A two-dimensional donor in a magnetic field, with a flux line: moment bounds

In effective atomic units H = ½(p + A)² − 1/r in the continuum plane, with A_φ = ½r + (1/3)/r and no spin. Enclose E, the lowest level that goes as e^(imφ) with m = −1 and vanishes at the origin.

Bounds are rounded outwards (lower ones down, upper ones up). Gaps and percentages come from the printed numbers.

The radial potential is (2/9)/r² − 1/r − 1/3 + 0.125r². Without the charge, the lowest radial function is g = r^(2/3) exp(−0.25r²), at 0.5. Write E = 0.5 − b. Then b > 0, and dropping the r² term gives b ≤ 353/294.

The true radial function ψ is positive, so μⱼ = ∫rʲgψ dr are moments of a positive measure. Testing the equation against rʲg gives (b + ½j)μⱼ₊₁ = μⱼ + ½j(j + 4/3)μⱼ₋₁. From μ₀ = 1,
  μ₁ = 1/b
  μ₂ = (μ₁ + (7/6)μ₀)/(b + 0.5) = (6 + 7b)/[3b(1 + 2b)]
  μ₃ = (μ₂ + (10/3)μ₁)/(b + 1) = (16 + 27b)/[3b(1 + 2b)(1 + b)]
  μ₄ = (μ₃ + (13/2)μ₂)/(b + 1.5) = (110 + 223b + 91b²)/[3b(1 + 2b)(1 + b)(3 + 2b)]
  μ₅ = (μ₄ + (32/3)μ₃)/(b + 2) = (1866 + 4285b + 2001b²)/[9b(1 + 2b)(1 + b)(3 + 2b)(2 + b)]
  μ₆ = (μ₅ + (95/6)μ₄)/(b + 2.5) = (24632 + 61390b + 42477b² + 8645b³)/[9b(1 + 2b)(1 + b)(3 + 2b)(2 + b)(5 + 2b)]

So every Hankel determinant of the moments is positive. Each is cleared of positive factors here, and solved within the interval left so far.
  μ₀μ₂ − μ₁²: −3 + 7b² > 0, so b ≥ 0.65465.
  μ₁μ₃ − μ₂²: 12 + 57b + 29b² − 49b³ > 0, which gains nothing at this precision.
  3×3, from μ₀ to μ₄: 90 − 9b − 2238b² − 4530b³ + 832b⁴ + 6722b⁵ + 3136b⁶ > 0, so b ≥ 0.82846.
  3×3, from μ₁ to μ₅: 8352 + 94086b + 357645b² + 508578b³ + 7132b⁴ − 643606b⁵ − 548846b⁶ − 138768b⁷ > 0, so b ≤ 0.90756.
  4×4, from μ₀ to μ₆: 3768660 + 40261644b + 167082237b² + 294073092b³ − 31257396b⁴ − 1029793032b⁵ − 1653363440b⁶ − 650793832b⁷ + 1099156448b⁸ + 1670989040b⁹ + 990293852b¹⁰ + 282773792b¹¹ + 31962112b¹² > 0, so b ≥ 0.86421.

To illustrate, take b a little off the final result. At b = 0.86, μ₁ to μ₆ are 1.16279, 1.71284, 3.00473, 5.99075, 13.3011 and 32.1889, and the matrix from μ₀ has pivots 1.00, 0.361, 0.212 and −0.28. At b = 0.88, μ₁ to μ₇ are 1.13636, 1.66886, 2.90252, 5.77736, 12.7561, 30.8376 and 80.2763, and the matrix from μ₁ has pivots 1.14, 0.452, 0.262 and −1.2. So both are excluded.

Exact root isolation continues this, with abs(b) taken at the last upper bound:
last moment | degree in b | b ≥ | b ≤ | gap/abs(b) | seconds
μ₂ | 2 | 0.65 | 1.21 | 0.64 | <0.001
μ₃ | 3 | 0.65 | 1.21 | 0.64 | <0.001
μ₄ | 6 | 0.82 | 1.21 | 0.45 | 0.003
μ₅ | 7 | 0.828 | 0.908 | 0.092 | 0.004
μ₆ | 12 | 0.864 | 0.908 | 0.051 | 0.006
μ₇ | 14 | 0.8642 | 0.8728 | 0.0099 | 0.007
μ₈ | 20 | 0.8689 | 0.8728 | 0.0045 | 0.01
μ₉ | 22 | 0.86898 | 0.86983 | 9.8e-4 | 0.02
μ₁₀ | 30 | 0.86949 | 0.86983 | 3.9e-4 | 0.03
μ₁₁ | 33 | 0.869492 | 0.869569 | 8.9e-5 | 0.04
μ₁₂ | 42 | 0.869540 | 0.869569 | 3.3e-5 | 0.1
μ₁₃ | 45 | 0.8695406 | 0.8695475 | 7.9e-6 | 0.1
μ₁₄ | 56 | 0.8695450 | 0.8695475 | 2.9e-6 | 0.2
So −0.3695475 ≤ E ≤ −0.3695450. First-order theory gives b ≈ √0.5·Γ(7/6)/Γ(5/3) ≈ 0.7267, which understates the binding by 16%.